Raising a lower bound a few Pauli strings at a time: one C–N π bond and one N–O σ bond of the anion C[CH-]N=O with its N–O bond stretched to 1.90 Å

The anion C₂H₄NO⁻ (SMILES C[CH-]N=O, with its heavy atoms numbered from the left), with its N–O bond stretched from 1.32 to 1.90 Å. Bond lengths in Å: C2–N 1.28. We keep 4 electrons in 4 localized RHF/6-31G orbitals, and freeze the other 28. Filled in the mean field: 1 = π(C2–N), 2 = σ(N–O). Empty: 3 = σ*(N–O), 4 = π*(C2–N).

Let a_p and b_p remove an up and a down electron from orbital p, and E_pq = a_p†a_q + b_p†b_q. Then H = Σ h_pq E_pq + ½ Σ (pq|rs) (E_pq E_rs − δ_qr E_ps) is defined by these rounded integrals, with h_pq = h_qp and (pq|rs) = (qp|rs) = (rs|pq). Any others are set to zero. That can drop small repulsion integrals. With that and the rounding, this H is only a model of the active space. Energies are in millihartree.
h11 = −1446, h22 = −1622, h33 = −1010, h44 = −1211, h14 = 231, h23 = −272
(11|11) = 477, (11|22) = 393, (11|33) = 302, (11|44) = 497, (22|22) = 591, (22|33) = 517, (22|44) = 438, (33|33) = 649, (33|44) = 335, (44|44) = 548
(12|12) = 17, (13|13) = 6, (14|14) = 156, (23|23) = 170, (24|24) = 22, (34|34) = 11
(11|14) = −11, (11|23) = 101, (22|14) = −119, (22|23) = 79, (33|14) = −83, (33|23) = −89, (44|14) = −43, (44|23) = 124
(12|13) = 10, (12|24) = −18, (12|34) = −12, (13|24) = −11, (13|34) = −8, (14|23) = −51, (24|34) = 14

Number the spin orbitals so that c_p = a_p and c_(p+4) = b_p. The Jordan–Wigner transformation gives each a qubit, with c_j = Z_1⋯Z_(j−1)(X_j + iY_j)/2, so that its occupation is (1 − Z_j)/2. Then H is the average of this sum and its image under the exchange of up and down, j ↔ j + 4:
−2431.75 + 105 Z1 + 83 Z2 − 375 Z3 − 238.5 Z4 − 64 Y2Y3 − 64 X2X3 + 188 Z1Z2 + 148 Z1Z3 + 170.5 Z1Z4 + 119.25 Z1Z5 + 196.5 Z1Z6 + 151 Z1Z7 + 248.5 Z1Z8 + 173.5 Z2Z3 + 208 Z2Z4 + 147.75 Z2Z6 + 258.5 Z2Z7 + 219 Z2Z8 + 162 Z3Z4 + 162.25 Z3Z7 + 167.5 Z3Z8 + 137 Z4Z8 − 45.5 Z1Y2Y3 − 45.5 Z1X2X3 − 50.5 Z1Y6Y7 − 50.5 Z1X6X7 + 50.5 Y1Z3Y4 + 37.5 Y1Z2Y4 + 50.5 X1Z3X4 + 37.5 X1Z2X4 − 39.5 Y2Y3Z6 − 39.5 X2X3Z6 − 55 Y2Y3Z4 + 44.5 Y2Y3Z7 − 62 Y2Y3Z8 − 55 X2X3Z4 + 44.5 X2X3Z7 − 62 X2X3Z8 + 15 Y1Z2Z3Y4 + 15 X1Z2Z3X4 + 20 Y1X2X3Y4 + 19.5 Y1Y2Y3Y4 − 0.5 Y1Y2X3X4 + 4.25 Y1Y2Y5Y6 + 8.5 Y1Y2X5X6 − 6 Y1Y2Y7Y8 − 6 Y1Y2X7X8 − 0.5 X1X2Y3Y4 + 19.5 X1X2X3X4 + 4.25 X1X2X5X6 − 6 X1X2Y7Y8 − 6 X1X2X7X8 + 20 X1Y2Y3X4 + 42.5 Y2Y3Y6Y7 + 85 Y2Y3X6X7 + 42.5 X2X3X6X7 + 2.75 Y3Y4Y7Y8 + 5.5 Y3Y4X7X8 + 2.75 X3X4X7X8 + 5.5 Y1Z2Z3Y4Z5 + 5.5 X1Z2Z3X4Z5 + 5 Y1Z2Y3Y5Y6 + 5 X1Z2X3Y5Y6 − 9 Y1Y2Y6Z7Y8 − 9 Y1Y2X6Z7X8 + 5 Y1Z2Y3X5X6 − 4 Y1Z2Y3Y7Y8 − 4 Y1Z2Y3X7X8 + 59.5 Y1Z2Z3Y4Z6 + 41.5 Y1Z2Z3Y4Z7 + 21.5 Y1Z2Z3Y4Z8 + 5 X1Z2X3X5X6 − 9 X1X2Y6Z7Y8 − 9 X1X2X6Z7X8 − 4 X1Z2X3Y7Y8 − 4 X1Z2X3X7X8 + 59.5 X1Z2Z3X4Z6 + 41.5 X1Z2Z3X4Z7 + 21.5 X1Z2Z3X4Z8 + 7 Y2Z3Y4Y7Y8 + 7 Y2Z3Y4X7X8 + 7 X2Z3X4Y7Y8 + 7 X2Z3X4X7X8 + 1.5 Y1Z2Y3Y5Z6Y7 + 3 Y1Z2Y3X5Z6X7 − 5.5 Y1Z2Y3Y6Z7Y8 − 5.5 Y1Z2Y3X6Z7X8 − 25.5 Y1Z2Z3Y4Y6Y7 − 25.5 Y1Z2Z3Y4X6X7 + 1.5 X1Z2X3X5Z6X7 − 5.5 X1Z2X3Y6Z7Y8 − 5.5 X1Z2X3X6Z7X8 − 25.5 X1Z2Z3X4Y6Y7 − 25.5 X1Z2Z3X4X6X7 + 5.5 Y2Z3Y4Y6Z7Y8 + 11 Y2Z3Y4X6Z7X8 + 5.5 X2Z3X4X6Z7X8 + 39 Y1Z2Z3Y4Y5Z6Z7Y8 + 78 Y1Z2Z3Y4X5Z6Z7X8 + 39 X1Z2Z3X4X5Z6Z7X8

E₀ is the lowest energy of this finite-basis H for N↑ = 2 up and N↓ = 2 down electrons. ⟨H⟩ is linear in the moments, the expectation values of Pauli strings. As H is real, we can take the state to be real. Then strings with an odd number of Y's have moment zero, and so do those that change N↑ by an odd number. We also average the state over the exchange, so that images have the same moment. Minimizing ⟨H⟩ over all values of the moments that meet a chosen set of necessary conditions is a semidefinite program, and gives a lower bound (the moment or sum-of-squares hierarchy, or bootstrap).

The conditions that we impose are:
- Box bounds: every moment is within ±1.
- The square O†O has ⟨O†O⟩ ≥ 0 for every real combination O of the operators in a chosen basis, so that their moment matrix ⟨A†B⟩ is positive semidefinite. The basis can hold 1 and any string that is quadratic in the fermions: a single Z, or X or Y on each of two qubits with Z's between them, times i if it has one Y. The matrix has two blocks: mixed, for those that change N↑ by one, and same-spin, for the others. A moment enters the program when it first appears in H or in a condition, so a larger basis can bring new unknowns. So we test a candidate on the known part of its matrix, leaving out the operators whose products with it are new moments.
- Sum rules: ⟨(2N↑ − 4)P⟩ = ⟨(2N↓ − 4)P⟩ = 0 for every operator P that the basis can hold, where 2N↑ = 4 − Z1 − Z2 − Z3 − Z4 and 2N↓ = 4 − Z5 − Z6 − Z7 − Z8.

This H is small enough to diagonalize, so we do that first. To make a trial state, we take the main kets of the exact lowest state, and optimize and round their amplitudes. This trial state, which we don't normalize, gives an upper bound. Its kets give the qubits in order, with Z = 1 on 0 and Z = −1 on 1.
ψ = 200|11001100⟩ − 42|01010101⟩ − 39|10101010⟩ − 12|10101100⟩ − 12|11001010⟩ − 11|01011010⟩ − 11|10100101⟩ + 9|00110011⟩ − 7|10010110⟩ − 7|01101001⟩ + 5|01011100⟩ + 5|11000101⟩ + 4|00110101⟩ + 4|01010011⟩ − 3|00111010⟩ − 3|10011001⟩ − 3|10100011⟩
Its energy is U ≈ −3601.897, and its correlation energy, counted from its first ket, is 72. By the gap we mean U minus the lower bound, and by a gain or loss a rise or fall of the lower bound. We also use E₀ to judge our progress and decide when to stop.

We start with these operators in the basis:
Block same-spin: 1
The bound is then −5231.

At each step we look for single operators or small groups that would rule out the current minimizer, and shortlist them, mainly by cheap estimates that use ψ. We try each candidate by solving again, and keep the one that raises the bound most per operator. Those that we show or work through are picked afterwards: the winner, and a sample that favours large gains and violations. Choices are made before rounding, and ties or very near ties are broken arbitrarily. Gains, losses and computed bounds follow from the rounded gaps, so a very small gain or loss shows as zero. Moments, matrix entries, weights and other diagnostics are each rounded from unrounded values, so they can disagree in the last digits, or show as zero when small. Numbers are computed in floating point unless they are called proved. Proved bounds are rounded outwards, and the windows between them come from the printed numbers, as do percentages. By the minimizer we mean the optimal moments, taken near their analytic centre if they aren't unique.

The dual solution is a certificate: it writes ⟨H⟩ as the bound plus nonnegative terms, such as weighted squares. A term's slack is its value in ψ, so the slacks add up to the gap and show where the bound, or ψ, falls short. In a tight certificate, an operator's square can therefore have a large weight only if the operator nearly annihilates ψ. A certificate's split into squares isn't unique, so squares that we quote in different places can come from different splits.

Step 1. The gap is 1629. We try 13 candidates, and show 8.
(a) The minimizer has ⟨X2X3⟩ = 1 (−0.09 in ψ; coefficient −64 in ⟨H⟩, counting every term with this moment), ⟨X2X3Z7⟩ = −1 (−0.14 in ψ; coefficient 44.5 in ⟨H⟩) and ⟨Z3⟩ = 1. For O = X2X3 + Z7 − 1,
⟨O†O⟩ = 3 + 2⟨X2X3Z7⟩ − 2⟨X2X3⟩ − 2⟨Z3⟩ = 3.00 − 2.00 − 2.00 − 2.00 = −3.00, against 1.1 in ψ.
Adding X2X3 and Z7 would constrain ⟨X2X3Z7⟩, ⟨X2X3⟩ and ⟨Z3⟩, whose box-bound terms have slack 76 + 70 + 25 = 171. They gain 190, though neither helps alone.
(b) The minimizer has ⟨Y2Y3⟩ = 1 (−0.09 in ψ; coefficient −64 in ⟨H⟩), ⟨Y1Z2Y4⟩ = 1 (−0.04 in ψ; coefficient 37.5 in ⟨H⟩), ⟨Y1Z2Z3Y4⟩ = −1 (−0.04 in ψ; coefficient 15 in ⟨H⟩), ⟨Y2Y3Z7⟩ = −1 and ⟨Y1Z2Z3Y4Y6Y7⟩ = 1. For O = Y1Z2Z3Y4 − Z3 − Y6Y7 + 1,
⟨O†O⟩ = 4 − 2⟨Y1Z2Y4⟩ − 2⟨Y1Z2Z3Y4Y6Y7⟩ + 2⟨Y1Z2Z3Y4⟩ + 2⟨Y2Y3Z7⟩ − 2⟨Z3⟩ − 2⟨Y2Y3⟩ = 4.00 (diagonal) − 12.00 (cross terms) = −8.00, against 1.9 in ψ.
Adding Y1Z2Z3Y4, Z3 and Y6Y7 would constrain ⟨Y2Y3Z7⟩, ⟨Y2Y3⟩, ⟨Z3⟩, ⟨Y1Z2Z3Y4Y6Y7⟩ and 2 more, whose box-bound terms have slack 76 + 70 + 25 + 23 + 21 = 215. They gain 247, though none of them helps alone.
Gains from other candidates: X1Z2Z3X4, Z3 and Y6Y7 → 247; X1Z2Z3X4, Z3 and X6X7 → 247; Y2Y3, X5Z6Z7X8 and X6X7 → 163; X2X3, Y5Z6Z7Y8 and Y6Y7 → 163; X2X3, X5Z6Z7X8 and Y6Y7 → 162; Y2Z3Z4Z5Z6Y7, X3Z4Z5Z6X7 and iX3Z4Z5Z6Y7 → 190.
We keep X2X3 and Z7.

Step 2. The gap is 1439. We try 22 candidates, and show 11.
Terms with most slack, taking at most one from each block: 64(1 + ⟨Z3Z7⟩) has 126; 89(1 + ⟨Y2Y3Z7⟩) has 76; 41(1 − ⟨Z1Z7⟩) has 75.
(a) The minimizer has ⟨Z2Z3⟩ = 1 (−1.00 in ψ), ⟨Y2Y3⟩ = 1 (−0.09 in ψ; coefficient −64 in ⟨H⟩), ⟨X2X3⟩ = 1 (−0.09 in ψ; coefficient −64 in ⟨H⟩), ⟨Y1Z2Z3Y4⟩ = −1, ⟨Y1Z2Z3Y4Y6Y7⟩ = 1 and ⟨Y1Z2Z3Y4X6X7⟩ = 1. For O = Y2Y3 + X2X3 − Y5Z6Z7Y8 − 1,
⟨O†O⟩ = 4 − 2⟨Z2Z3⟩ − 2⟨Y1Z2Z3Y4Y6Y7⟩ − 2⟨Y2Y3⟩ − 2⟨Y1Z2Z3Y4X6X7⟩ − 2⟨X2X3⟩ + 2⟨Y1Z2Z3Y4⟩ = 4.00 (diagonal) − 12.00 (cross terms) = −8.00, against 5.9 in ψ.
Adding Y2Y3 and Y5Z6Z7Y8 would constrain ⟨Y2Y3Z7⟩, ⟨Y1Z2Z3Y4Y6Y7⟩, ⟨Y1Z2Z3Y4X6X7⟩, ⟨Y1Z2Z3Y4⟩ and 2 more, whose box-bound terms have slack 76 + 23 + 23 + 14 + 9 = 145. They gain 104, and separately they gain 78 and 57.
(b) The minimizer has ⟨Z3Z7⟩ = −1 (0.97 in ψ) and ⟨Z3⟩ = 1. For O = Z3 + Z7 − 1,
⟨O†O⟩ = 3 + 2⟨Z3Z7⟩ − 4⟨Z3⟩ = 3.00 − 2.00 − 4.00 = −3.00, against 1.3 in ψ.
Adding Z3 would constrain ⟨Z3Z7⟩, whose box-bound term has slack 126. It gains 260.
Gains from other candidates: Z1 → 213; Y1Z2Z3Y4 → 33; iY2X3 → 32; Z3 and Y6Y7 → 319; Y5Z6Z7Y8 → 57; X5Z6Z7X8 → 57; iY6X7 → 22; Z8 → 12; iY3Z4Z5Z6X7, X3Z4Z5Z6X7 and iX3Z4Z5Z6Y7 → 203.
We keep Z3. To see why Z3 and the constant go together, note that Z3|11001100⟩ = |11001100⟩. So this ket of ψ is annihilated by Z3 − 1. Its square averages to 0.18 in ψ, against 1.0 for Z3 alone. The new certificate has Z3 in the square of Z7 + 0.6 Z3 + 0.45 X2X3 − 1.35, with weight 106.

Step 3. The gap is 1179. We try 23 candidates, and show 10.
(a) The minimizer has ⟨Y2Y3Z7⟩ = −1 (−0.14 in ψ; coefficient 44.5 in ⟨H⟩) and ⟨Y2Y3X6X7⟩ = −1 (−0.36 in ψ; coefficient 85 in ⟨H⟩). For O = Y6Y7 + 0.7 X2X3 + 0.7 Z3,
⟨O†O⟩ = 1.98 + 1.4⟨Y2Y3X6X7⟩ + 1.4⟨Y2Y3Z7⟩ = 1.98 − 1.40 − 1.40 = −0.82, against 1.3 in ψ.
Adding Y6Y7 would constrain ⟨Y2Y3Z7⟩ and ⟨Y2Y3X6X7⟩, whose box-bound terms have slack 76 + 54 = 130. It gains 59.
(b) The minimizer has ⟨Z2Z8⟩ = 1 (−0.84 in ψ), ⟨Z2⟩ = −0.84 and ⟨Z4⟩ = 1. For O = X2Z3Z4Z5Z6Z7X8 + 0.9 Y2Z3Z4Z5Z6Z7Y8 + 0.9 iX2Z3Z4Z5Z6Z7Y8,
⟨O†O⟩ = 2.62 − 1.8⟨Z2Z8⟩ − 1.8⟨Z4⟩ + 1.62⟨Z2⟩ = 2.62 − 1.80 − 1.80 − 1.36 = −2.34, against 1.0 in ψ.
Adding Y2Z3Z4Z5Z6Z7Y8, X2Z3Z4Z5Z6Z7X8 and iX2Z3Z4Z5Z6Z7Y8 would constrain ⟨Z2Z8⟩ and ⟨Z4⟩, whose box-bound terms have slack 67 + 30 = 97. They gain 106.
Gains from other candidates: Y1Z2Z3Y4, X1Z2Z3X4 and Y6Y7 → 171; X1Z2Z3X4 → 32; iY2X3 → 8; Y2Y3, Y5Z6Z7Y8 and X6X7 → 152; Y2Y3, X5Z6Z7X8 and X6X7 → 152; Y5Z6Z7Y8 → 44; X5Z6Z7X8 → 44; Z8 → 24.
We keep Y6Y7. The new certificate has Y6Y7 in the square of Y6Y7 + 0.95 Z3 + 0.85 X2X3 − 0.64 + …, with weight 50, and its cross terms with Y6Y7 supply all of the coefficient 85 of ⟨Y2Y3X6X7⟩ in ⟨H⟩.

In tables, O combines the new operators, and perhaps some already in the basis, so that its square has a negative average at the minimizer.

Step 4. The gap is 1120. We try 23 candidates, and show 7.
The off-diagonal moments that lower the minimizer's energy most, relative to ψ, are ⟨Y2Y3Z8⟩ = 1 (−0.08 in ψ; coefficient −62 in ⟨H⟩), ⟨X2X3Z8⟩ = 1 (−0.08 in ψ; coefficient −62 in ⟨H⟩) and ⟨Y1Z2Z3Y4Z6⟩ = −1 (0.02 in ψ; coefficient 59.5 in ⟨H⟩).
add | O | ⟨O†O⟩ | in ψ | gain
X1Z2Z3X4 | X1Z2Z3X4 − Z3 + 1 | −2.8 | 1.2 | 51
iY2X3 | X2X3 − 0.9 iY2X3 + 0.9 Y6Y7 + 0.8 Z3 | −1.2 | 0.62 | 89
Z4 | Z3 + Z4 − 1 | −2.8 | 1.0 | 58
Y5Z6Z7Y8 | Y5Z6Z7Y8 − Z7 + 1 | −2.8 | 1.2 | 51
iY6X7 | Y6Y7 + 0.9 X2X3 − 0.9 iY6X7 + 0.8 Z7 | −1.2 | 0.62 | 89
iX6Y7 | Y6Y7 + 0.9 X2X3 + 0.9 iX6Y7 + 0.8 Z7 | −1.2 | 0.62 | 89
iY2Z3Z4Z5Z6Z7X8, X2Z3Z4Z5Z6Z7X8, iX2Z3Z4Z5Z6Z7Y8 | iY2Z3Z4Z5Z6Z7X8 − X2Z3Z4Z5Z6Z7X8 − iX2Z3Z4Z5Z6Z7Y8 | −2.8 | 1.0 | 115
We keep iY2X3. Note that iY2X3|11001100⟩ = X2X3|11001100⟩. So this ket of ψ is annihilated by iY2X3 − X2X3. Its square averages to 0.18 in ψ, against 1.0 for iY2X3 alone. The new certificate has iY2X3 in the square of Z3 + 0.89 X2X3 − 0.82 iY2X3 − 1.12 + …, with weight 76.

Step 5. The gap is 1031. We try 22 candidates, and show 14.
(a) The minimizer has ⟨Z1Y2Y3⟩ = −1 (0.09 in ψ; coefficient −45.5 in ⟨H⟩), ⟨Z1⟩ = −1 and ⟨Y2Y3⟩ = −0.14. For O = Z5 + 0.7 Y6Y7 + 0.7,
⟨O†O⟩ = 1.98 + 1.4⟨Z1Y2Y3⟩ + 1.4⟨Z1⟩ + 0.98⟨Y2Y3⟩ = 1.98 − 1.40 − 1.40 − 0.14 = −0.96, against 0.74 in ψ.
Adding Z5 would constrain ⟨Z1⟩ and ⟨Z1Y2Y3⟩, whose box-bound terms have slack 13 + 5 = 18. It gains 30.
(b) The minimizer has ⟨Z2Z3⟩ = 1 (−1.00 in ψ), ⟨X1X2X3X4⟩ = −1 (0.04 in ψ; coefficient 19.5 in ⟨H⟩), ⟨X1Y2Y3X4⟩ = −1 (0.04 in ψ; coefficient 20 in ⟨H⟩), ⟨Y1Z2Z3Y4Y6Y7⟩ = 1, ⟨Y1Z2Z3Y4X6X7⟩ = 1 and ⟨Y1Z2Z3Y4X5Z6Z7X8⟩ = −1. For O = X1Z2Z3X4 − Y2Y3 − X2X3 + Y5Z6Z7Y8,
⟨O†O⟩ = 4 + 2⟨X1X2X3X4⟩ + 2⟨X1Y2Y3X4⟩ + 2⟨Y1Z2Z3Y4X5Z6Z7X8⟩ − 2⟨Z2Z3⟩ − 2⟨Y1Z2Z3Y4Y6Y7⟩ − 2⟨Y1Z2Z3Y4X6X7⟩ = 4.00 (diagonal) − 12.00 (cross terms) = −8.00, against 4.9 in ψ.
Adding X1Z2Z3X4, Y2Y3 and Y5Z6Z7Y8 would constrain ⟨Y1Z2Z3Y4X5Z6Z7X8⟩, ⟨Y2Y3Y6Y7⟩, ⟨Y1Z2Z3Y4Y6Y7⟩, ⟨Y1Z2Z3Y4X6X7⟩ and 11 more, whose box-bound terms have slack 47 + 27 + 23 + 23 + 149 = 269. They gain 205, and separately they gain 61, 28 and 58.
Gains from other candidates: Z1 → 33; Y1Z2Z3Y4 → 61; Y1Z2Z3Y4, Y2Y3 and X5Z6Z7X8 → 205; Y1Z2Z3Y4, X5Z6Z7X8 and X6X7 → 201; X1Z2Z3X4 → 61; X1Z2Z3X4, Y5Z6Z7Y8 and X6X7 → 202; Z2 → 18; Y2Y3 → 28; iX2Y3 → 12; Z4 → 38; Z6 → 23; iY4Z5X6, Y4Z5Y6 and iX4Z5Y6 → 99.
We keep X1Z2Z3X4, Y2Y3 and Y5Z6Z7Y8. The new certificate has X1Z2Z3X4 in the square of X1Z2Z3X4 + 0.77 Y5Z6Z7Y8 + 0.25 iY2X3 − 0.2 X2X3 + …, with weight 51, and its cross terms with X1Z2Z3X4 supply all of the coefficient 20 of ⟨X1Y2Y3X4⟩ in ⟨H⟩.

Step 6. The gap is 826. We try 21 candidates, and show 8.
Terms with most slack: the square of Z3 + 0.95 Z7 + 0.56 X2X3 − 1.04 + … with weight 63 has 80; 37(1 − ⟨Z2Z8⟩) has 67; 25(1 + ⟨Z2Z6⟩) has 48.
(a) The minimizer has ⟨X1Z2Z3X4Z6⟩ = −1 (0.02 in ψ; coefficient 59.5 in ⟨H⟩), ⟨X1Z2Z3X4Z7⟩ = −0.84 (−0.02 in ψ; coefficient 41.5 in ⟨H⟩) and ⟨Z2Z3⟩ = −1. For O = Z6 + 0.9 X1Z2Z3X4 + 0.9 Z7,
⟨O†O⟩ = 2.62 + 1.8⟨X1Z2Z3X4Z6⟩ + 1.8⟨Z2Z3⟩ + 1.62⟨X1Z2Z3X4Z7⟩ = 2.62 − 1.80 − 1.80 − 1.36 = −2.34, against 0.83 in ψ.
Adding Z6 would constrain ⟨X1Z2Z3X4Z6⟩, ⟨Y2Y3Z6⟩, ⟨X2X3Z6⟩ and ⟨Z2Z7⟩, whose box-bound terms have slack 39 + 13 + 13 + 3 = 68. It gains 138.
(b) The minimizer has ⟨Z2Z8⟩ = 1 (−0.84 in ψ), ⟨Y1Z2Z3Y4Z8⟩ = 0.82 (−0.07 in ψ; coefficient 21.5 in ⟨H⟩), ⟨Y1Z2Z3Y4Z7⟩ = −0.82 (−0.02 in ψ; coefficient 41.5 in ⟨H⟩), ⟨Z2Z7⟩ = −1, ⟨Z3Z4⟩ = 1 and ⟨Y1Z3Y4⟩ = −0.64. For O = Z3 − Z4 + Z6 + 0.8 Y5Z6Z7Y8,
⟨O†O⟩ = 3.64 − 2⟨Z3Z4⟩ + 2⟨Z2Z7⟩ + 1.6⟨Y1Z2Z3Y4Z7⟩ − 2⟨Z2Z8⟩ − 1.6⟨Y1Z2Z3Y4Z8⟩ + 1.6⟨Y1Z3Y4⟩ = 3.64 (diagonal) − 9.65 (cross terms) = −6.01, against 1.9 in ψ.
Adding Z4 and Z6 would constrain ⟨Z2Z8⟩, ⟨X1Z2Z3X4Z6⟩, ⟨Z4⟩, ⟨Y2Y3Z6⟩ and 5 more, whose box-bound terms have slack 67 + 39 + 23 + 13 + 38 = 180. They gain 267, and separately they gain 60 and 138.
Gains from other candidates: Z2 → 131; Z2, Z4 and Z6 → 367; Z4 → 60; iX5Z6Z7Y8 → 64; Z8 → 65; iY4Z5X6, Y4Z5Y6 and X4Z5X6 → 92.
We keep Z6. Note that Z6|11001100⟩ = −Z3|11001100⟩. So this ket of ψ is annihilated by Z6 + Z3. Its square averages to 0.052 in ψ, against 1.0 for Z6 alone. The new certificate has Z6 in the square of Z3 + 0.87 Z6 + 0.54 Z7 + 0.34 Y5Z6Z7Y8 + …, with weight 79, and its cross terms with Z6 supply 46 of the coefficient 50.5 of ⟨Y1Z3Y4⟩ in ⟨H⟩.

Step 7. The gap is 688. We try 21 candidates, and show 10.
(a) The minimizer has ⟨Z2Z8⟩ = 0.97 (−0.84 in ψ), ⟨Z2⟩ = −0.71 and ⟨Z4⟩ = 1. For O = Z4 − 0.9 Z6 − 0.9,
⟨O†O⟩ = 2.62 − 1.8⟨Z2Z8⟩ − 1.8⟨Z4⟩ + 1.62⟨Z2⟩ = 2.62 − 1.75 − 1.80 − 1.15 = −2.08, against 1.0 in ψ.
Adding Z4 would constrain ⟨Z4⟩, ⟨Y2Y3Z8⟩, ⟨Y2Y3Z4⟩ and ⟨X2X3Z4⟩, whose box-bound terms have slack 20 + 12 + 5 + 5 = 42. It gains 129.
(b) For O = Y2Z3Z4Z5Z6Z7Y8 − 0.9 iY2Z3Z4Z5Z6Z7X8 + 0.9 X2Z3Z4Z5Z6Z7X8,
⟨O†O⟩ = 2.62 − 1.8⟨Z4⟩ − 1.8⟨Z2Z8⟩ + 1.62⟨Z2⟩ = 2.62 − 1.80 − 1.75 − 1.15 = −2.08, against 1.0 in ψ.
Adding iY2Z3Z4Z5Z6Z7X8, Y2Z3Z4Z5Z6Z7Y8 and X2Z3Z4Z5Z6Z7X8 would constrain ⟨Z4⟩, whose box-bound term has slack 20. They gain 87.
Gains from other candidates: Z1 → 70; Z1, Y1Z2Z3Y4 and X5Z6Z7X8 → 184; Z1, Z2 and X6X7 → 302; Z1 and Z5 → 108; iY1Z2Z3X4 → 63; Y1Z2Z3Y4, Z2 and Z5 → 272; Z2 → 117; Z8 → 73.
We keep Z4. Note that Z4|11001100⟩ = |11001100⟩. So this ket of ψ is annihilated by Z4 − 1. Its square averages to 0.19 in ψ, against 1.0 for Z4 alone. The new certificate has Z4 in the square of Z4 − 0.39 Z6 − 0.07 Y6Y7 − 1.18 + …, with weight 85, and its cross terms with Z4 supply −12 of the coefficient −62 of ⟨Y2Y3Z8⟩ in ⟨H⟩.

Step 8. The gap is 559. We try 20 candidates, and show 11.
Terms with most slack: the square of X1Z2Z3X4 + 0.85 Y5Z6Z7Y8 − 0.53 Z4 + 0.9 + … with weight 41 has 53; 31(1 − ⟨Y1Z2Z3Y4Z5⟩) has 29.
(a) The minimizer has ⟨Y1Z2Z3Y4Z5⟩ = 1 (0.07 in ψ; coefficient 5.5 in ⟨H⟩), ⟨Y1X2X3Y4⟩ = 0.97 (0.04 in ψ; coefficient 20 in ⟨H⟩), ⟨Z1⟩ = −1, ⟨Y2Y3⟩ = 0.03, ⟨Z1Y6Y7⟩ = 0.09 and ⟨Y1Z2Z3Y4⟩ = 0.10. For O = Z1 − Y5Z6Z7Y8 − 0.6 Y6Y7 + 0.7,
⟨O†O⟩ = 2.85 − 2⟨Y1Z2Z3Y4Z5⟩ − 1.2⟨Z1Y6Y7⟩ + 1.4⟨Z1⟩ − 1.2⟨Y1X2X3Y4⟩ − 1.4⟨Y1Z2Z3Y4⟩ − 0.84⟨Y2Y3⟩ = 2.85 (diagonal) − 4.84 (cross terms) = −1.99, against 1.4 in ψ.
Adding Z1 would constrain ⟨Y1Z2Z3Y4Z5⟩, ⟨Z1⟩, ⟨Z1Z6⟩ and ⟨Z1Z3⟩, whose box-bound terms have slack 29 + 14 + 10 + 2 = 55. It gains 100.
(b) The minimizer has ⟨X1Z2Z3X4Z5⟩ = 1 (0.07 in ψ; coefficient 5.5 in ⟨H⟩) and ⟨Y1Z2Z3Y4X5Z6Z7X8⟩ = −0.88 (−0.40 in ψ; coefficient 78 in ⟨H⟩). For O = X5Z6Z7X8 − 0.7 Z1 + 0.7 Y1Z2Z3Y4,
⟨O†O⟩ = 1.98 − 1.4⟨X1Z2Z3X4Z5⟩ + 1.4⟨Y1Z2Z3Y4X5Z6Z7X8⟩ = 1.98 − 1.40 − 1.23 = −0.65, against 1.3 in ψ.
Adding Z1, Y1Z2Z3Y4 and X5Z6Z7X8 would constrain ⟨Y1Z2Z3Y4Z5⟩, ⟨Y1Z2Z3Y4Y5Z6Z7Y8⟩, ⟨X1Z2Z3X4X5Z6Z7X8⟩, ⟨Y1Z2Z3Y4Z6⟩ and 6 more, whose box-bound terms have slack 29 + 23 + 23 + 23 + 84 = 182. They gain 167, and separately they gain 100, 80 and 51.
Gains from other candidates: Z1, Y1Z2Z3Y4 and Z5 → 169; Z1 and Z5 → 144; Y1Z2Z3Y4 → 80; Z2 → 100; Z5 → 76; iY5Z6Z7X8 → 38; iY6X7 → 3; X6X7 → 97; iY1Z2Z3Z4X5, Y1Z2Z3Z4Y5 and iX1Z2Z3Z4Y5 → 58.
We keep Z1. Note that Z1|11001100⟩ = −|11001100⟩. So this ket of ψ is annihilated by Z1 + 1. Its square averages to 0.19 in ψ, against 1.0 for Z1 alone. The new certificate has Z1 in the square of Z1 − 0.4 Z7 − 0.4 Z6 + 1.11 + …, with weight 89.

Step 9. The gap is 459. We try 17 candidates, and show 9.
(a) The minimizer has ⟨X1X2Y3Y4⟩ = 1 (0.04 in ψ; coefficient −0.5 in ⟨H⟩), ⟨Y1X2X3Y4⟩ = 0.93 (0.04 in ψ; coefficient 20 in ⟨H⟩), ⟨Z1⟩ = −1.00 and ⟨Z3⟩ = 0.90. For O = Y5Z6Z7Y8 + iX5Z6Z7Y8 − 0.9 iY6X7 + 0.9 Y6Y7,
⟨O†O⟩ = 3.62 + 2⟨Z1⟩ − 1.8⟨Y1X2X3Y4⟩ − 1.8⟨X1X2Y3Y4⟩ − 1.62⟨Z3⟩ = 3.62 − 2.00 − 1.67 − 1.80 − 1.46 = −3.31, against 0.20 in ψ.
Adding iX5Z6Z7Y8 and iY6X7 would bring in the new moments ⟨X1Z2Z3Y4Y6X7⟩ and ⟨Y2X3Y6X7⟩, and constrain ⟨X1X2Y3Y4⟩, whose box-bound term has slack 0. They gain 52, and separately they gain 47 and 8.
(b) The minimizer has ⟨Y1Y2Y3Y4⟩ = −1 (0.04 in ψ; coefficient 19.5 in ⟨H⟩), ⟨X1Z2Z3X4X6X7⟩ = 1 (0.10 in ψ; coefficient −25.5 in ⟨H⟩) and ⟨Y1Z2Z3Y4X5Z6Z7X8⟩ = −1.00 (−0.40 in ψ; coefficient 78 in ⟨H⟩). For O = X1Z2Z3X4 + Y5Z6Z7Y8 − X6X7,
⟨O†O⟩ = 3 + 2⟨Y1Z2Z3Y4X5Z6Z7X8⟩ − 2⟨X1Z2Z3X4X6X7⟩ + 2⟨Y1Y2Y3Y4⟩ = 3.00 − 2.00 − 2.00 − 2.00 = −3.00, against 2.1 in ψ.
Adding X6X7 would constrain ⟨X2X3X6X7⟩, ⟨X1Z2Z3X4X6X7⟩, ⟨Y1Y2Y3Y4⟩ and ⟨X2X3Z8⟩, whose box-bound terms have slack 27 + 23 + 20 + 12 = 82. It gains 73.
Gains from other candidates: iY1Z2Z3X4 → 52; Z5 → 44; Z5, X6X7 and Z8 → 105; X5Z6Z7X8 → 43; iX6Y7 → 8; Z8 → 44; iY4Z5Z6Z7X8, Y4Z5Z6Z7Y8 and X4Z5Z6Z7X8 → 16.
We keep X6X7. The new certificate has X6X7 in the square of iY2X3 − 0.6 X2X3 − 0.56 Y2Y3 − 0.47 X6X7 + 0.27 Y5Z6Z7Y8 + …, with weight 75, and its cross terms with X6X7 supply all of the coefficient 19.5 of ⟨Y1Y2Y3Y4⟩ in ⟨H⟩.

Step 10. The gap is 386. We try 15 candidates, and show 10.
Terms with most slack: the square of X1Z2Z3X4 + 0.74 Y5Z6Z7Y8 − 0.73 Z1 + 0.43 Z6 + … with weight 51 has 53; 39(1 + ⟨Y1Z2Z3Y4Y5Z6Z7Y8⟩) has 23; 39(1 + ⟨X1Z2Z3X4X5Z6Z7X8⟩) has 23.
Off the diagonal, the energy is lowered most by ⟨Y1Z2Z3Y4X5Z6Z7X8⟩ = −0.99 (−0.40 in ψ; coefficient 78 in ⟨H⟩), ⟨Y1Z2Z3Y4Y5Z6Z7Y8⟩ = −1 (−0.40 in ψ; coefficient 39 in ⟨H⟩) and ⟨X1Z2Z3X4X5Z6Z7X8⟩ = −1 (−0.40 in ψ; coefficient 39 in ⟨H⟩).
add | O | ⟨O†O⟩ | in ψ | gain
iY1Z2Z3X4 | X1Z2Z3X4 − 0.7 iY1Z2Z3X4 + 0.7 Y5Z6Z7Y8 | −0.81 | 0.15 | 66
iX1Z2Z3Y4 | iX1Z2Z3Y4 − 0.9 iY2X3 + 0.8 X1Z2Z3X4 + 0.7 Y2Y3 | −2.1 | 0.23 | 71
Z5 | Z1 + Z5 + 1 | −3.0 | 1.3 | 32
X5Z6Z7X8 | Z4 + X5Z6Z7X8 + 0.6 X1Z2Z3X4 − 0.6 | −1.6 | 1.1 | 28
iX5Z6Z7Y8, iY6X7 | Y5Z6Z7Y8 + iX5Z6Z7Y8 − 0.9 iY6X7 + 0.9 Y6Y7 | −3.2 | 0.20 | 70
iY6X7 | Y6Y7 − 0.7 X1Z2Z3X4 − 0.7 iY6X7 | −0.54 | 0.56 | 14
Z8 | Z1 − Z8 + 1 | −3.0 | 1.3 | 32
iY1Z2Z3Z4X5, Y1Z2Z3Z4Y5, X1Z2Z3Z4X5 | iY1Z2Z3Z4X5 + Y1Z2Z3Z4Y5 − X1Z2Z3Z4X5 | −3.0 | 1.3 | 16
iY1Z2Z3Z4X5, X1Z2Z3Z4X5, iX1Z2Z3Z4Y5 | iY1Z2Z3Z4X5 − X1Z2Z3Z4X5 + iX1Z2Z3Z4Y5 | −3.0 | 1.3 | 16
Y1Z2Z3Z4Y5, X1Z2Z3Z4X5, iX1Z2Z3Z4Y5 | Y1Z2Z3Z4Y5 − X1Z2Z3Z4X5 + iX1Z2Z3Z4Y5 | −3.0 | 1.3 | 16
We keep iX1Z2Z3Y4.

Step 11. The gap is 315. We try 15 candidates, and show 7.
add | O | ⟨O†O⟩ | in ψ | gain
Z5 | Z1 + Z5 + 1 | −2.6 | 1.3 | 28
iY5Z6Z7X8 | Y5Z6Z7Y8 + 0.9 Z7 − 0.8 Z4 − 0.8 iY5Z6Z7X8 | −0.40 | 0.47 | 4
X5Z6Z7X8 | X1Z2Z3X4 + X5Z6Z7X8 + 0.6 iX1Z2Z3Y4 + 0.6 Z4 | −1.6 | 0.72 | 40
iY6X7 | iY6X7 − 0.7 X6X7 − 0.5 X2X3 + 0.5 Y5Z6Z7Y8 − 0.5 Y6Y7 | −0.094 | 0.31 | 1
Z8 | Z4 + Z8 − 1 | −2.7 | 1.3 | 28
iY4Z5Z6Z7X8, Y4Z5Z6Z7Y8, iX4Z5Z6Z7Y8 | iY4Z5Z6Z7X8 − Y4Z5Z6Z7Y8 + iX4Z5Z6Z7Y8 | −2.7 | 1.3 | 13
iY4Z5Z6Z7X8, X4Z5Z6Z7X8, iX4Z5Z6Z7Y8 | iY4Z5Z6Z7X8 + X4Z5Z6Z7X8 + iX4Z5Z6Z7Y8 | −2.7 | 1.3 | 13
We keep X5Z6Z7X8.

Step 12. The gap is 275.2. We try 15 candidates, and show 7.
Off the diagonal, the energy is lowered most by ⟨Y1Z2Z3Y4Y5Z6Z7Y8⟩ = −1 (−0.40 in ψ; coefficient 39 in ⟨H⟩), ⟨Y1Z2Z3Y4Z6⟩ = −0.17 (0.02 in ψ; coefficient 59.5 in ⟨H⟩), ⟨X2X3Z8⟩ = 0.10 (−0.08 in ψ; coefficient −62 in ⟨H⟩) and ⟨Y2Z3Y4X6Z7X8⟩ = −1 (−0.03 in ψ; coefficient 11 in ⟨H⟩).
add | O | ⟨O†O⟩ | in ψ | gain
Y1Y2, Y5Y6, X7X8 | Y1Y2 + Y5Y6 − X7X8 | −3.0 | 2.9 | 1.0
Y1Z2Z3Y4 | Y1Z2Z3Y4 + 0.7 iX1Z2Z3Y4 + 0.7 Y5Z6Z7Y8 | −0.78 | 0.15 | 40.2
Z5 | Z1 + Z5 + 1.1 | −2.4 | 1.2 | 12.0
iY5Z6Z7X8, iX6Y7 | iY5Z6Z7X8 − 0.7 X5Z6Z7X8 − 0.7 iX6Y7 | −0.78 | 0.66 | 18.5
iX6Y7 | X6X7 − 0.8 Y5Z6Z7Y8 + 0.8 iX6Y7 + 0.6 X5Z6Z7X8 | −0.20 | 0.24 | 2.2
Z8 | Z4 + Z8 − 1 | −2.5 | 1.3 | 12.0
iY4Z5Z6Z7X8, X4Z5Z6Z7X8, iX4Z5Z6Z7Y8 | iY4Z5Z6Z7X8 + X4Z5Z6Z7X8 + iX4Z5Z6Z7Y8 | −2.5 | 1.3 | 11.5
We keep Y1Z2Z3Y4.

Step 13. The gap is 235.0. We try 13 candidates, and show 7.
Terms with most slack: the square of iY2X3 − 0.61 X2X3 − 0.56 Z7 + 0.73 + … with weight 105 has 14; 11(1 + ⟨Y2Z3Y4X6Z7X8⟩) has 11.
add | O | ⟨O†O⟩ | in ψ | gain
Y3Y4, Y7Y8, X7X8 | Y3Y4 + Y7Y8 + X7X8 | −2.7 | 1.4 | 4.5
Z5 | Z1 + Z5 + 1 | −2.6 | 1.3 | 16.2
iX6Y7 | Y6Y7 + 0.8 Z1 + 0.8 iX6Y7 + 0.3 Y2Y3 + 0.7 | −0.39 | 0.16 | 1.9
Z8 | Z1 − Z8 + 1 | −2.6 | 1.3 | 16.2
iY1Z2Z3Z4X5, Y1Z2Z3Z4Y5, X1Z2Z3Z4X5 | iY1Z2Z3Z4X5 + Y1Z2Z3Z4Y5 − X1Z2Z3Z4X5 | −2.6 | 1.3 | 12.3
iY1Z2Z3Z4X5, X1Z2Z3Z4X5, iX1Z2Z3Z4Y5 | iY1Z2Z3Z4X5 − X1Z2Z3Z4X5 + iX1Z2Z3Z4Y5 | −2.6 | 1.3 | 12.3
Y1Z2Z3Z4Y5, X1Z2Z3Z4X5, iX1Z2Z3Z4Y5 | Y1Z2Z3Z4Y5 − X1Z2Z3Z4X5 + iX1Z2Z3Z4Y5 | −2.6 | 1.3 | 12.3
We keep Z5.

Step 14. The gap is 218.8. We try 28 candidates, and show 6.
Gains from some candidates: Y1Y2, X1X2 and Y5Y6 → 5.9; Y1Y2, iY5X6 and X5X6 → 4.7; Y1Y2, Y5Y6 and X5X6 → 5.9; iY1Z2Z3X4 and iX2Y3 → 0.5; X1X2, Y5Y6 and X5X6 → 5.9; iY1Z2Z3Z4Z5X6, X1Z2Z3Z4Z5X6 and iX2Z3Z4Y5 → 4.7.
A larger group can help where its members can't. So when progress is slow, we may also add many of a block's operators at once, and repeatedly drop those that the certificate needs least. Of the groups along the way that are small enough for one step (never over 14) and keep over 15% of the gain that the pruning starts with, we take the one that gains most per operator. Blocks that lack fewer than four operators are left out. A dash means that the operators added gain too little to be worth pruning, or that pruning left no such group. In block mixed the pruning starts from only 40 of the missing operators.
block | missing operators | gain from all | group left by pruning | its gain | per operator
same-spin | 40 | 191.6 | Y1Y2, X1X2, X1Z2X3, Z2, Y2Z3Y4, X2Z3X4, Y5Y6, Y5Z6Y7, X5X6, X6Z7X8, Y7Y8, X7X8, Z8 | 139.5 | 10.7
mixed | 64 | 211.9 | iY1Z2Z3Z4Z5Z6Z7X8, Y1Z2Z3Z4Z5Z6Z7Y8, X1Z2Z3Z4X5, X1Z2Z3Z4Z5Z6Z7X8, iX1Z2Z3Z4Z5Z6Z7Y8, iY2Z3Z4Z5X6, Y2Z3Z4Z5Y6, Y2Z3Z4Z5Z6Y7, X2Z3Z4Z5X6, iX2Z3Z4Z5Y6, iX2Z3Z4Z5Z6Y7, iY3Z4Z5X6, Y3Z4Z5Y6, Y3Z4Z5Z6Y7 | 88.2 | 6.3
We keep Y1Y2, X1X2, X1Z2X3, Z2, Y2Z3Y4, X2Z3X4, Y5Y6, Y5Z6Y7, X5X6, X6Z7X8, Y7Y8, X7X8 and Z8.

Steps 15 to 22, showing only what we keep:
step | gap | add | O | ⟨O†O⟩ | in ψ | gain
15 | 79.3 | iY2Z3X4 | Y2Z3Y4 − 0.7 iY2Z3X4 + 0.7 X6Z7X8 | −0.57 | 0.67 | 13.4
16 | 65.9 | Y3Y4 | Y3Y4 + 0.8 Y7Y8 + 0.8 X7X8 | −1.6 | 1.3 | 10.4
17 | 55.5 | Y6Z7Y8 | Y6Z7Y8 + 0.9 Y2Z3Y4 − 0.6 X1Z2X3 − 0.5 iY2Z3X4 | −1.3 | 1.5 | 8.4
18 | 47.1 | X3X4 | X7X8 + 0.9 Y3Y4 + 0.9 X3X4 | −1.8 | 1.3 | 6.5
19 | 40.6 | iX6Z7Y8 | iX6Z7Y8 − 0.9 X1Z2X3 + 0.8 Y6Z7Y8 + 0.8 X6Z7X8 | −1.3 | 1.1 | 5.7
20 | 34.9 | iY5Z6X7 | Y5Z6Y7 − 0.8 iY5Z6X7 + 0.6 X1X2 + 0.5 Y1Y2 − 0.5 Y3Y4 − 0.5 X3X4 | −0.24 | 0.31 | 1.9
21 | 33.0 | X5Z6X7 | X5Z6X7 + 0.7 X1Z2X3 − 0.7 iY5Z6X7 | −0.66 | 0.71 | 2.5
22 | 30.5 | Y1Z2Y3 | Y1Z2Y3 − 0.7 X1Z2X3 + 0.7 Y5Z6Y7 | −0.67 | 0.82 | 1.7

Step 23. The gap is 28.80. We try 21 candidates, and show 5.
Off the diagonal, the energy is lowered most by ⟨Y2Y3X6X7⟩ = −0.50 (−0.36 in ψ; coefficient 85 in ⟨H⟩), ⟨Y2Y3Y6Y7⟩ = −0.50 (−0.36 in ψ; coefficient 42.5 in ⟨H⟩) and ⟨X2X3X6X7⟩ = −0.50 (−0.36 in ψ; coefficient 42.5 in ⟨H⟩).
Gains from some candidates: iY1X2, iY1Z2X3 and iX1Y2 → 0.01; iY1X2 and iX1Y2 → 0.01; iX1Z2Y3 → 0.11; iX2Z3Y4 → 0.13; iY6Z7X8 → 0.13.
We again add many operators at once and prune them. In block mixed the pruning starts from only 40 of the missing operators.
block | missing operators | gain from all | group left by pruning | its gain | per operator
same-spin | 19 | 1.57 | iY1Z2Z3X4, iY6Z7X8 | 1.36 | 0.68
mixed | 64 | 22.35 | Y2Z3Z4Z5Z6Y7, X2Z3Z4Z5Z6X7, iX2Z3Z4Z5Z6Y7, iY3Z4Z5X6 | 5.37 | 1.34
We keep Y2Z3Z4Z5Z6Y7, X2Z3Z4Z5Z6X7, iX2Z3Z4Z5Z6Y7 and iY3Z4Z5X6.

Step 24. The gap is 23.43. We try 32 candidates, and show 5.
Gains from some candidates: iX2Y3 → 0.81; iX2Z3Y4 → 0.22; iY2Z3Z4Z5X6 → 0.39; Y2Z3Z4Z5Y6, iY2Z3Z4Z5Z6X7 and Y3Z4Z5Y6 → 2.96; X3Z4Z5Z6X7 → 0.17.
We again add many operators at once and prune them. In block mixed the pruning starts from only 40 of the missing operators.
block | missing operators | gain from all | group left by pruning | its gain | per operator
same-spin | 19 | 3.64 | iY1Z2Z3X4, iY6Z7X8 | 3.00 | 1.50
mixed | 60 | 16.98 | X2Z3Z4Z5X6, iX2Z3Z4Z5Y6, iY3Z4Z5Z6X7, Y3Z4Z5Z6Y7, X3Z4Z5Z6X7, iX3Z4Z5Z6Y7 | 9.45 | 1.58
We keep X2Z3Z4Z5X6, iX2Z3Z4Z5Y6, iY3Z4Z5Z6X7, Y3Z4Z5Z6Y7, X3Z4Z5Z6X7 and iX3Z4Z5Z6Y7.

With 47 operators added, the bound is −3615.88 and the gap is 13.98. We stop here to keep the program small.

Gains from completing one block: same-spin → 3.11; mixed → 7.53.
Putting every allowed operator into the basis would leave a gap of 3.44.

To see which of the first 18 choices still matter, we take each out of the final basis in turn:
operators | gain when added | loss if removed now
X2X3, Z7 | 190 | 7.86
Z3 | 260 | 0.00
Y6Y7 | 59 | 28.7
iY2X3 | 89 | 22.2
X1Z2Z3X4, Y2Y3, Y5Z6Z7Y8 | 205 | 154.5
Z6 | 138 | 0.00
Z4 | 129 | 0.00
Z1 | 100 | 0.00
X6X7 | 73 | 4.33
iX1Z2Z3Y4 | 71 | 108.6
X5Z6Z7X8 | 40 | 28.0
Y1Z2Z3Y4 | 40.2 | 52.9
Z5 | 16.2 | 0.00
Y1Y2, X1X2, X1Z2X3, Z2, Y2Z3Y4, X2Z3X4, Y5Y6, Y5Z6Y7, X5X6, X6Z7X8, Y7Y8, X7X8, Z8 | 139.5 | 164.9
iY2Z3X4 | 13.4 | 0.03
Y3Y4 | 10.4 | 6.65
Y6Z7Y8 | 8.4 | 5.59
X3X4 | 6.5 | 5.99

The sum-of-squares certificate for the conditions that we chose, rounded to rational numbers and verified in exact arithmetic, proves E₀ ≥ −3615.88. These are some of its main squares:
weight | operator | slack
136 | iX1Z2Z3Y4 + 0.62 Y1Z2Z3Y4 + 0.5 X1Z2Z3X4 + 0.27 X5Z6Z7X8 + … | 1.7
105 | iY2X3 − 0.69 Y2Y3 + 0.53 Z8 + 0.47 Z5 + … | 1.3
25 | iY3Z4Z5Z6X7 − 0.73 Y3Z4Z5Z6Y7 + 0.71 X3Z4Z5Z6X7 − 0.54 X2Z3Z4Z5Z6X7 + … | 0.2
19 | Z5 + Z1 + 0.92 Z8 + 0.91 Z4 + … | 0.1
17 | iX6Z7Y8 + 0.7 Y6Z7Y8 + 0.56 iY5Z6X7 + 0.44 X6Z7X8 + … | 6.7
14 | X2Z3Z4Z5X6 − 0.98 iX2Z3Z4Z5Z6Y7 − 0.91 Y3Z4Z5Z6Y7 − 0.77 Y2Z3Z4Z5Z6Y7 + … | 0.4

With the trial state, we have proved −3615.88 ≤ E₀ ≤ −3601.89, a window of 13.99, or 19% of ψ's correlation energy. Our earlier diagonalization gave E₀ ≈ −3602.15, so the lower bound is off by 13.73 and the upper by 0.26.